Two-mode Dicke model of 2 + 10 qubits with a direct dipole coupling

Qubits with Pauli matrices X, Y, Z form groups of N = 2 and 10, and Σₛ sums over group s. They couple to two untruncated modes through q = a + a†, q′ = b + b† and yₛ = ΣₛXᵢ/√Nₛ. In units of a's quantum,
H = a†a + 2.25b†b + 0.5Σ₁Zᵢ + Σ₂Zᵢ + 0.6qy₁ + 0.4qy₂ + 0.3q′y₂ + 0.25y₂².
Enclose the ground energy E over all spin sectors, and ⟨q²⟩.

Bounds are rounded outwards (lower ones down, upper ones up), and product states' energies are rounded up. Gaps come from the printed numbers.

With |A|² = A†A, a†a = |a − a†|²/4 + q²/4 − 1/2, so the commuting coordinates x = (q, q′, y₁, y₂) have the potential xᵀKx/4, with K = [1, 0, 1.2, 0.8; 0, 2.25, 0, 0.6; 1.2, 0, 0, 0; 0.8, 0.6, 0, 1]. The qubits' splittings are Δ = 1, 2. If each group were an oscillator (Holstein–Primakoff), the squared frequencies would be the eigenvalues of diag(1, 2.25, 1, 2)(K + diag(0, 0, 1, 2)), so z⁴ − 13.0625z³ + 49.16z² − 44.8825z − 19.1322 = 0 and z ≈ −0.311, 2.03, 4.31, 7.04. A negative root means that ⟨X⟩ = 0 is unstable at large N, so there is no estimate. A product state with ⟨X⟩ = 0.845, 0.17, and each mode in its best Gaussian state, gives E ≤ −10.954. Ritz's method on 16368 permutation-symmetric states about ⟨X⟩ = 0 gives E ≤ −11.169, a gain of C ≈ 0.215.

From below, subtract |A|²/4 for one operator A on each mode and each qubit, as if the ground state were a Gaussian in x.
For a: A = (a − a†) + 0.774q − 0.024q′ + 0.921y₁ + 0.268y₂. Its commutator leaves (0.774 − 1)/2 = −0.113.
For b: A = 1.5(b − b†) − 0.036q + 1.488q′ + 0.023y₁ + 0.199y₂. Its commutator leaves (2.232 − 2.25)/2 = −0.009.
For a qubit of group 1: A = −icY + 1.396(X − y₁/√2) + (0.51q + 0.008q′ + 1.039y₁ − 0.048y₂)/√2. Its own X has the weight 1.396 + (1.039 − 1.396)/2 = 1.2175, so c = 1/1.2175 ≈ 0.82136 makes the commutator supply 0.5Z. In the sum over the group, Σ(X − y/√N)² = N − y² and its cross terms cancel, so the group costs 2(c² + 1.396²)/4 ≤ 1.312.
For a qubit of group 2: A = −icY + 1.399(X − y₂/√10) + (0.37q + 0.183q′ − 0.119y₁ + 1.684y₂)/√10. Its own X has the weight 1.399 + (1.684 − 1.399)/10 = 1.4275, so c = 2/1.4275 ≈ 1.4011, and the cost is 10(c² + 1.399²)/4 ≤ 9.801.
Let W's rows be the linear forms in x that end each A. What is left of K is
K + diag(0, 0, 1.396², 1.399²) − WᵀW = [0.002628, 0.000354, 0.002114, 0.001132; 0.000354, 0.001727, 0.001345, 0.002532; 0.002114, 0.001345, 0.006364, −0.001137; 0.001132, 0.002532, −0.001137, 0.007616].
That is positive semidefinite, with the nonzero pivots 0.0026, 0.0017, 0.0040, 6.0e-4, so E ≥ −0.113 − 0.009 − 1.312 − 9.801 = −11.235.

With more digits, and with parts of W left out:
restriction | lower bound | gap/C | time
no x in the modes' A (adiabatic) | −12.603 | 6.7 | 10 ms
W diagonal | −12.740 | 7.3 | 10 ms
no q or q′ in the qubits' A | −11.491 | 1.5 | 10 ms
no y in the modes' A | −11.443 | 1.3 | 10 ms
no restriction | −11.230 | 0.28 | 10 ms

Re-optimized squares give H + 0.05q² ≥ −11.065 and H − 0.05q² ≥ −11.521. Subtracting E ≤ −11.169 and dividing shows 2.08 ≤ ⟨q²⟩ ≤ 7.04 in the ground state, where a's vacuum has 1.

With one thing changed, and C taken afresh in each row:
change | product state's ⟨X⟩ | its energy | oscillator estimate | E | gap/C
mode–qubit couplings × 0.25 | 0, 0 | −10.750000 | −10.790315 | [−10.788620, −10.788540] | 0.0021
× 0.5 | 0, 0 | −10.75000 | −10.84278 | [−10.83891, −10.83799] | 0.010
× 0.75 | 0, 0 | −10.7500 | −11.0007 | [−10.9500, −10.9411] | 0.047
× 1.5 | 0.987, 0.598 | −13.159 | unstable | [−13.397, −13.263] | 1.3
× 2 | 0.997, 0.882 | −19.426 | unstable | [−19.603, −19.468] | 3.2
each N × 4 | 0.843, 0.164 | −44.546 | unstable | [−44.825, −44.684] | 1.0
each N × 20 | 0.842, 0.163 | −223.707 | unstable | [−223.983, −223.836] | 1.1